Bazley against Temple for masses 3, 1 and 10 and charges −3/4, −1 and 3

In the 3D continuum (ħ = 1), three particles with masses 3, 1 and 10 and charges −3/4, −1 and 3 have
H = p₁²/6 + p₂²/2 + p₃²/20 + 3/(4r₁₂) − 9/(4r₁₃) − 3/r₂₃.
E is the bottom of the spectrum at zero total momentum.

Final and intermediate bounds are rounded outwards (lower ones down, upper ones up), with the masses around a fixed centre rounded up. Gaps come from the printed bounds.

1. Bazley's projection. Since p₃² = (p₁ + p₂)² = p₁²/2 − p₂² + 2((1/2)p₁ + p₂)², the kinetic energy is at least that of masses 2.61 and 10/9 around a fixed centre. Without 3/(4r₁₂) the ground state is exp(−5.8725r₁₃ − 10r₂₃/3), at −6.6065625 − 5 = −11.6065625, and the next level is 15/4 higher. That alone gives E ≥ −11.607. The bare ground state has ⟨r₁₂⟩ = 3/11.745 + 3/(20/3) − (3·5.8725² + 7·5.8725·(10/3) + 3·(10/3)²)/(2·(11047/1200)³) ≤ 0.5300, so by Cauchy–Schwarz 3/(4r₁₂) is at least (3/4)/0.5300 times its projector. That lifts this one state and leaves the next level where it is.
E ≥ −11.6065625 + min((3/4)/0.5300, 15/4) ≥ −10.192. It also shows that H's second level is at least −7.857.

2. Unscreened exponents. For ψ = exp(−5.19r₁₃ − 2.73r₂₃),
Hψ/ψ = −9.93525 − 0.001/r₁₃ + 0.003/r₂₃ + 3/(4r₁₂) − 1.41687·cos θ, with θ the angle at 3.
1/r₁₃ has mean and standard deviation 5.19, and 1/r₂₃ has 2.73; cos θ has mean 0 and variance 1/3. These are independent. Particle 2's cloud has the potential 1/r − (2.73 + 1/r)e^(−5.46r), and ⟨1/r₁₂²⟩ = ∫k dk/((1 + k²/107.7444)(1 + k²/29.8116))².
⟨1/r₁₂⟩ = 5.19·2.73·(5.19² + 3·5.19·2.73 + 2.73²)/7.92³ ≈ 2.19307
⟨1/r₁₂²⟩ = 2·14.1687²·34.389/19.4832² − 8·14.1687⁴·ln(5.19/2.73)/19.4832³ ≈ 8.36748, so Var(1/r₁₂) ≈ 3.5579
⟨1/(r₁₂r₁₃)⟩ = 5.19²·2.73·10.65/7.92² ≈ 12.4852, so their covariance is about 1.1032
⟨1/(r₁₂r₂₃)⟩ = 2.73²·5.19·13.11/7.92² ≈ 8.08435, so their covariance is about 2.0973
⟨cos θ/r₁₂⟩ = 14.1687²/7.92³ ≈ 0.40410
H's mean is −9.93525 − 0.001·5.19 + 0.003·2.73 + (3/4)·2.19307, between −8.288 and −8.287, so E ≤ −8.287. Its variance, about (0.001·5.19)² + (0.003·2.73)² + 1.41687²/3 + (9/16)·3.5579 − 0.0015·1.1032 + 0.0045·2.0973 − 2.125305·0.40410, is at most 1.820.
Temple's inequality, mean − variance/(second level − mean), gives E ≥ −8.288 − 1.820/(8.287 − 7.857) ≥ −12.521.

3. Screened exponents. For ψ = exp(−5r₁₃ − 2.3r₂₃),
Hψ/ψ = −49957/6000 − 1/(12r₁₃) − 0.47/r₂₃ + 3/(4r₁₂) − 1.15·cos θ.
1/r₁₃ has mean and standard deviation 5, and 1/r₂₃ has 2.3.
⟨1/r₁₂⟩ = 5·2.3·(5² + 3·5·2.3 + 2.3²)/7.3³ ≈ 1.915302
⟨1/r₁₂²⟩ = 2·11.5²·30.29/19.71² − 8·11.5⁴·ln(5/2.3)/19.71³ ≈ 6.433103, so Var(1/r₁₂) ≈ 2.7647
⟨1/(r₁₂r₁₃)⟩ = 5²·2.3·9.6/7.3² ≈ 10.35842, so their covariance is about 0.78191
⟨1/(r₁₂r₂₃)⟩ = 2.3²·5·12.3/7.3² ≈ 6.104992, so their covariance is about 1.6998
⟨cos θ/r₁₂⟩ = 11.5²/7.3³ ≈ 0.33996
H's mean is −49957/6000 − (1/12)·5 − 0.47·2.3 + (3/4)·1.915302, between −8.388 and −8.387, so E ≤ −8.387. Its variance, about ((1/12)·5)² + (0.47·2.3)² + 1.15²/3 + (9/16)·2.7647 − 0.125·0.78191 − 0.705·1.6998 − 1.725·0.33996, is at most 1.456.
Temple's inequality gives E ≥ −8.388 − 1.456/(8.387 − 7.857) ≥ −11.136.

4. Retuned exponents, aimed at Temple's bound. For ψ = exp(−5.1r₁₃ − 2.44r₂₃),
Hψ/ψ = −8.90998 − 0.04/r₁₃ − 0.316/r₂₃ + 3/(4r₁₂) − 1.2444·cos θ.
1/r₁₃ has mean and standard deviation 5.1, and 1/r₂₃ has 2.44.
⟨1/r₁₂⟩ = 5.1·2.44·(5.1² + 3·5.1·2.44 + 2.44²)/7.54³ ≈ 2.011646
⟨1/r₁₂²⟩ = 2·12.444²·31.9636/20.0564² − 8·12.444⁴·ln(5.1/2.44)/20.0564³ ≈ 7.079347, so Var(1/r₁₂) ≈ 3.0326
⟨1/(r₁₂r₁₃)⟩ = 5.1²·2.44·9.98/7.54² ≈ 11.14084, so their covariance is about 0.88145
⟨1/(r₁₂r₂₃)⟩ = 2.44²·5.1·12.64/7.54² ≈ 6.750784, so their covariance is about 1.8424
⟨cos θ/r₁₂⟩ = 12.444²/7.54³ ≈ 0.36125
H's mean is −8.90998 − 0.04·5.1 − 0.316·2.44 + (3/4)·2.011646, between −8.377 and −8.376, so E ≤ −8.376. Its variance, about (0.04·5.1)² + (0.316·2.44)² + 1.2444²/3 + (9/16)·3.0326 − 0.06·0.88145 − 0.474·1.8424 − 1.8666·0.36125, is at most 1.258.
Temple's inequality gives E ≥ −8.377 − 1.258/(8.376 − 7.857) ≥ −10.801.

Result: −10.192 ≤ E ≤ −8.387. Relative to the trial state's total binding, 8.387, the gaps are 38.4% (no repulsion), 21.5% (Bazley), 49.3% (Temple, unscreened exponents), 32.8% (Temple, screened exponents) and 28.8% (Temple, retuned exponents). A large basis gives −8.415 (uncertified), 1.777 above the lower bound and 0.028 below the upper. By Eckart's inequality, the ground state's weight in exp(−5r₁₃ − 2.3r₂₃) is at least (8.387 − 7.857)/(10.192 − 7.857) ≥ 0.22.

Second case. Three particles with masses 3, 1 and 10 and charges −1/2, −1 and 4 have
H = p₁²/6 + p₂²/2 + p₃²/20 + 1/(2r₁₂) − 2/r₁₃ − 4/r₂₃.

1. Bazley's projection. Since p₃² = (p₁ + p₂)² = p₁²/4 − p₂²/3 + (4/3)((3/4)p₁ + p₂)², the kinetic energy is at least that of masses 2.80 and 1.04 around a fixed centre. Without 1/(2r₁₂) the ground state is exp(−5.6r₁₃ − 4.16r₂₃), at −5.6 − 8.32 = −13.92, and the next level is 4.2 higher. That alone gives E ≥ −13.92. The bare ground state has ⟨r₁₂⟩ = 3/11.2 + 3/8.32 − (3·5.6² + 7·5.6·4.16 + 3·4.16²)/(2·9.76³) ≤ 0.4623, so by Cauchy–Schwarz 1/(2r₁₂) is at least (1/2)/0.4623 times its projector.
E ≥ −13.92 + min((1/2)/0.4623, 4.2) ≥ −12.839. It also shows that H's second level is at least −9.72.

2. Unscreened exponents. For ψ = exp(−4.62r₁₃ − 3.64r₂₃),
Hψ/ψ = −11.9119 + 0.002/r₁₃ + 0.004/r₂₃ + 1/(2r₁₂) − 1.68168·cos θ, with θ the angle at 3.
1/r₁₃ has mean and standard deviation 4.62, and 1/r₂₃ has 3.64; cos θ has mean 0 and variance 1/3. These are independent. Particle 2's cloud has the potential 1/r − (3.64 + 1/r)e^(−7.28r), and ⟨1/r₁₂²⟩ = ∫k dk/((1 + k²/85.3776)(1 + k²/52.9984))².
⟨1/r₁₂⟩ = 4.62·3.64·(4.62² + 3·4.62·3.64 + 3.64²)/8.26³ ≈ 2.53775
⟨1/r₁₂²⟩ = 2·16.8168²·34.594/8.0948² − 8·16.8168⁴·ln(4.62/3.64)/8.0948³ ≈ 11.0222, so Var(1/r₁₂) ≈ 4.5820
⟨1/(r₁₂r₁₃)⟩ = 4.62²·3.64·11.9/8.26² ≈ 13.5510, so their covariance is about 1.8266
⟨1/(r₁₂r₂₃)⟩ = 3.64²·4.62·12.88/8.26² ≈ 11.5558, so their covariance is about 2.3184
⟨cos θ/r₁₂⟩ = 16.8168²/8.26³ ≈ 0.50182
H's mean is −11.9119 + 0.002·4.62 + 0.004·3.64 + (1/2)·2.53775, between −10.620 and −10.619, so E ≤ −10.619. Its variance, about (0.002·4.62)² + (0.004·3.64)² + 1.68168²/3 + (1/4)·4.5820 + 0.002·1.8266 + 0.004·2.3184 − 1.68168·0.50182, is at most 1.258.
Temple's inequality, mean − variance/(second level − mean), gives E ≥ −10.620 − 1.258/(10.619 − 9.72) ≥ −12.020.

3. Screened exponents. For ψ = exp(−4.3r₁₃ − 3.5r₂₃),
Hψ/ψ = −32231/3000 − 41/(300r₁₃) − 0.15/r₂₃ + 1/(2r₁₂) − 1.505·cos θ.
1/r₁₃ has mean and standard deviation 4.3, and 1/r₂₃ has 3.5.
⟨1/r₁₂⟩ = 4.3·3.5·(4.3² + 3·4.3·3.5 + 3.5²)/7.8³ ≈ 2.40678
⟨1/r₁₂²⟩ = 2·15.05²·30.74/6.24² − 8·15.05⁴·ln(4.3/3.5)/6.24³ ≈ 9.90687, so Var(1/r₁₂) ≈ 4.1143
⟨1/(r₁₂r₁₃)⟩ = 4.3²·3.5·11.3/7.8² ≈ 12.0197, so their covariance is about 1.6705
⟨1/(r₁₂r₂₃)⟩ = 3.5²·4.3·12.1/7.8² ≈ 10.4761, so their covariance is about 2.0524
⟨cos θ/r₁₂⟩ = 15.05²/7.8³ ≈ 0.47730
H's mean is −32231/3000 − (41/300)·4.3 − 0.15·3.5 + (1/2)·2.40678, between −10.653 and −10.652, so E ≤ −10.652. Its variance, about ((41/300)·4.3)² + (0.15·3.5)² + 1.505²/3 + (1/4)·4.1143 − (41/300)·1.6705 − 0.15·2.0524 − 1.505·0.47730, is at most 1.151.
Temple's inequality gives E ≥ −10.653 − 1.151/(10.652 − 9.72) ≥ −11.888.

4. Retuned exponents, aimed at Temple's bound. For ψ = exp(−4.47r₁₃ − 3.54r₂₃),
Hψ/ψ = −11.221575 − 0.063/r₁₃ − 0.106/r₂₃ + 1/(2r₁₂) − 1.58238·cos θ.
1/r₁₃ has mean and standard deviation 4.47, and 1/r₂₃ has 3.54.
⟨1/r₁₂⟩ = 4.47·3.54·(4.47² + 3·4.47·3.54 + 3.54²)/8.01³ ≈ 2.462724
⟨1/r₁₂²⟩ = 2·15.8238²·32.5125/7.4493² − 8·15.8238⁴·ln(4.47/3.54)/7.4493³ ≈ 10.37888, so Var(1/r₁₂) ≈ 4.3139
⟨1/(r₁₂r₁₃)⟩ = 4.47²·3.54·11.55/8.01² ≈ 12.73313, so their covariance is about 1.7248
⟨1/(r₁₂r₂₃)⟩ = 3.54²·4.47·12.48/8.01² ≈ 10.89591, so their covariance is about 2.1779
⟨cos θ/r₁₂⟩ = 15.8238²/8.01³ ≈ 0.48722
H's mean is −11.221575 − 0.063·4.47 − 0.106·3.54 + (1/2)·2.462724, between −10.648 and −10.647, so E ≤ −10.647. Its variance, about (0.063·4.47)² + (0.106·3.54)² + 1.58238²/3 + (1/4)·4.3139 − 0.063·1.7248 − 0.106·2.1779 − 1.58238·0.48722, is at most 1.023.
Temple's inequality gives E ≥ −10.648 − 1.023/(10.647 − 9.72) ≥ −11.752.

Result: −11.752 ≤ E ≤ −10.652. Relative to the trial state's total binding, 10.652, the gaps are 30.7% (no repulsion), 20.5% (Bazley), 12.8% (Temple, unscreened exponents), 11.6% (Temple, screened exponents) and 10.3% (Temple, retuned exponents). A large basis gives −10.683 (uncertified). By Eckart's inequality, the ground state's weight in exp(−4.3r₁₃ − 3.5r₂₃) is at least (10.652 − 9.72)/(11.752 − 9.72) ≥ 0.45.